A two-dimensional donor with Rashba and Dresselhaus couplings

In effective atomic units, H = ½p² + 3σ_xp_y − σ_yp_x − 1/r, with Pauli matrices σ. The Rashba and Dresselhaus constants are 2 and 1, with x along [110]. Enclose E, the second level with J_z = L_z + σ_z/2 ≡ 1/2 mod 2, in the 2D continuum.

Bounds are rounded outwards (lower ones down, upper ones up). Gaps and percentages come from the printed numbers.

Without the attraction, H₀ has the lowest band ½p² − √((3p_y)² + p_x²). Its minimum is at |p| = 3, where the energy is E₀ = −3²/2 = −4.5.

Giving 0.09p² to the attraction puts its second level in this sector, n = 3/2, at −(2/9)/0.18. Then the band of H₀ − 0.09p² starts at −3²/1.64 = −225/41. Together, E ≥ −6.7224.

To prove E ≥ ε, show that H − ε has at most one negative eigenvalue. For a share t of the kinetic energy, write H − ε = [t(p² + λ²)/2 − 1/r] + W. The bracket is diagonal in the Sturmians, which are Coulomb functions with the common exponent λ and ⟨1/r⟩ = 1. Its entries are tλn − 1, with n = radial nodes + |m| + ½, so only the first few are negative. If W ≥ 0, then W ≥ WP(PWP)⁻¹PW for any projector P (Aronszajn), and with P on a few Sturmians that leaves a finite matrix.

Now P takes all Sturmians with n ≤ N. The upper bound is Rayleigh–Ritz's in the same shells, with its own λ, and both are checked in interval arithmetic.
N | functions | λ | t | lower | upper | gap/binding | seconds, given λ
3/2 | 4 | 3.5 | 0.13 | −6.2 | −0.2 | 24 | 0.008
5/2 | 9 | 3.5 | 0.097 | −5.62 | −2.3 | 13 | 0.008
9/2 | 25 | 3 | 0.076 | −5.26 | −3.78 | 5.9 | 0.01
13/2 | 49 | 3 | 0.058 | −5.05 | −4.32 | 2.9 | 0.01
19/2 | 100 | 3 | 0.043 | −4.92 | −4.59 | 1.3 | 0.02
27/2 | 196 | 3 | 0.033 | −4.819 | −4.708 | 0.45 | 0.05
39/2 | 400 | 3 | 0.028 | −4.762 | −4.7441 | 0.072 | 0.2
49/2 | 625 | 3 | 0.027 | −4.7522 | −4.7492 | 0.012 | 0.5
The binding energy obeys 0.2492 ≤ E₀ − E ≤ 0.2522, and relative gaps use its lower end. The earlier lower bound falls short of the best upper one by 792% (shared kinetic energy).

Keeping only the lowest angular momenta, at N = 27/2 and the same λ, with t searched afresh:
max abs(m) | its weight in ψ at N = 49/2 (uncertified) | lower | upper
0 | 0.0170 | −6.9 | −0.2
1 | 0.0471 | −6.0 | −2.9
2 | 0.0670 | −5.66 | −3.89
3 | 0.1050 | −5.36 | −4.28
4 | 0.1142 | −5.21 | −4.46

The best Ritz function's moments (uncertified) are ⟨1/r⟩ ≈ 0.526, ⟨r⟩ ≈ 2.70, ⟨σ_xp_y⟩ ≈ −2.97 and ⟨σ_yp_x⟩ ≈ 0.0592.

Other levels, bounded the same way:
sector | level | lower | upper | level − E ≥ | ≤
J_z ≡ 1/2 mod 2 | 1 | −6.60699 | −6.60698 | −1.85779 | −1.85478

Varying a factor on the coupling:
factor | E₀ | binding at least | at most
0.3 | −0.405 | 0.27691 | 0.27692
0.7 | −2.205 | 0.25864 | 0.25927
1 | −4.5 | 0.2492 | 0.2522